Bounds on the magnetization curve of the spin-3/2 Heisenberg antiferromagnet on the stacked kagome lattice, J = (1/2, 1)

Spins 3/2 sit on the infinite stacked kagome lattice (identical layers directly above each other). Its 3D cell has three sites (A1 to A3), and A2(0,1,0) is A2 shifted by (0,1,0) cells. Each cell's nine bonds form two symmetry classes:
class 1, J₁ = 1/2: A1–A2, A1–A2(0,1,0), A1–A3, A1–A3(−1,1,0), A2–A3, A2–A3(−1,0,0) (in a layer, making sheets)
class 2, J₂ = 1: A1–A1(0,0,1), A2–A2(0,0,1), A3–A3(0,0,1) (between layers, making chains)
H = Σ J Sᵢ·Sⱼ − h Σ Sᶻᵢ counts each bond once, with ħ = 1. Bound the ground-state energy per site e at every h ≥ 0, and the field h* at which all spins become polarized.

Decimal bounds and ranges are rounded outwards (lower ends down, upper ends up). Gaps come from the rounded bounds.

Let c₁, c₂ be the mean of ⟨S·S⟩ over each class, and m that of ⟨Sᶻ⟩. Then e = c₁ + c₂ − hm. A piece with total spin T has Tᶻ ≤ T, so any rising line under its levels, plotted against T, is an operator inequality in Tᶻ. Averaged over the piece's symmetry copies, it holds for these means in any state. S₁, S₂, … are a piece's spins as listed, and a sum of spins shares its letter with its quantum number.

The bond A1–A2 has levels −15/4, −11/4, −3/4, 9/4 at T = 0, 1, 2, 3, so c₁ ≥ max[−15/4, 2m − 15/4, 4m − 19/4, 6m − 27/4].
The bond A1–A1(0,0,1) likewise gives c₂ ≥ max[−15/4, 2m − 15/4, 4m − 19/4, 6m − 27/4].
(a) On the triangle {A1, A2, A3}, T = S₁+S₂+S₃ gives S₁·S₂ + S₁·S₃ + S₂·S₃ = (1/2)T(T+1) − 45/8. Its lowest level for each T is −21/4, −15/4, −5/4, 9/4, 27/4 at T = 1/2, 3/2, 5/2, 7/2, 9/2, and Tᶻ averages to 3m. So
  3c₁ ≥ max[−21/4, (9/2)m − 6, (15/2)m − 15/2, (21/2)m − 10, (27/2)m − 27/2].
(b) On the two-arm star {A1, A1(0,0,1), A1(0,0,−1)}, K = S₂+S₃ and T = S₁+K give S₁·K = (1/2)T(T+1) − (1/2)K(K+1) − 15/8. Its lowest level for each T is −9/2, −6, −7/2, 0, 9/2 at T = 1/2, 3/2, 5/2, 7/2, 9/2, and Tᶻ averages to 3m. So
  2c₂ ≥ max[−6, (15/2)m − 39/4, (21/2)m − 49/4, (27/2)m − 63/4].
(c) On the 5-site piece {A1, A1(0,0,1), A1(0,0,−1), A2, A3}, K = S₄+S₅, L = S₂+S₃+K and T = S₁+L give 4S₁·L + 3S₄·S₅ = 2T(T+1) − 2L(L+1) + (3/2)K(K+1) − 75/4. Its lowest level for each T is −117/4, −141/4, −153/4, −153/4, −141/4, −53/4, 51/4, 171/4 at T = 1/2, 3/2, 5/2, 7/2, 9/2, 11/2, 13/2, 15/2, and Tᶻ averages to 5m. So
  11c₁ + 8c₂ ≥ max[−153/4, 15m − 195/4, 110m − 537/4, 130m − 625/4, 150m − 729/4].

Minimizing e under these, with c₁ ≤ 9/4, c₂ ≤ 9/4 and |m| ≤ 3/2, gives a broken line:
h | optimal c₁, c₂ | optimal m | e ≥
0 to 6/11 | −57/44, −3 | 3/8 | −189/44 − (3/8)h
6/11 to 7/2 | −71/52, −151/52 | 11/26 | −111/26 − (11/26)h
7/2 to 13/2 | −5/4, −11/4 | 1/2 | −4 − (1/2)h
13/2 to 15/2 | −5/12, −17/12 | 5/6 | −11/6 − (5/6)h
15/2 to 19/2 | 1/6, −3/4 | 1 | −7/12 − h
19/2 to 21/2 | 3/4, 1/4 | 7/6 | 1 − (7/6)h
above 21/2 | 9/4, 9/4 | 3/2 | 9/2 − (3/2)h
As e is concave in h, and its slope is at least −3/2, only the corners need proof, each by a positive combination of the inequalities. For example:
  h = 0: e = (3/11)c₂ + (1/11)(11c₁ + 8c₂) ≥ −9/11 − 153/44 = −189/44
  h = 13/2: e = (c₂ − 4m) + (1/2)(2c₁ − 5m) ≥ −19/4 − 5/2 = −29/4
  h = 21/2: e = (c₂ − 6m) + (1/2)(2c₁ − 9m) ≥ −27/4 − 9/2 = −45/4

Trial states give upper bounds. In the cone state the spins have azimuth 0° at A1, 120° at A2, 240° at A3, advancing by 0°, 0° and 180° per cell along the axes, and one polar angle θ. So e ≤ −(27/8) sin²θ + (9/2) cos²θ − (3/2)h cos θ, which is least at cos θ = (2/21)h, up to 1.
State 1 has all spins up: c₁ = 9/4, c₂ = 9/4 and m = 3/2, so e ≤ 9/2 − (3/2)h.

The pieces are added one at a time below. Gaps are relative to 3.375, the size of the trial energy at h = 0. The last column is what the inequalities allow once e is at most the trial energy, before that is rounded.
h | e ≥ from bonds | with (a) | with (b) | with (c) | e ≤ | gap | m over its saturated value
0 | −7.500 | −5.500 | −4.750 | −4.296 | −3.375 (cone) | 27% | ≤ 0.40
2 | −7.500 | −5.500 | −5.188 | −5.116 | −3.660 (cone) | 43% | ≤ 0.54
4 | −7.500 | −6.000 | −6.000 | −6.000 | −4.517 (cone) | 44% | 0.03 to 0.68
6 | −8.500 | −7.000 | −7.000 | −7.000 | −5.946 (cone) | 31% | 0.18 to 0.79
8 | −9.500 | −8.584 | −8.584 | −8.584 | −7.946 (cone) | 19% | 0.32 to 0.89
10 | −11.500 | −10.667 | −10.667 | −10.667 | −10.517 (cone) | 4.4% | 0.64 to 0.98

Above h = 21/2 the lower bound equals the polarized state's energy, so h* ≤ 21/2 = 10.5. The cone is lower than that state up to h = 21/2. So h* = 21/2 exactly.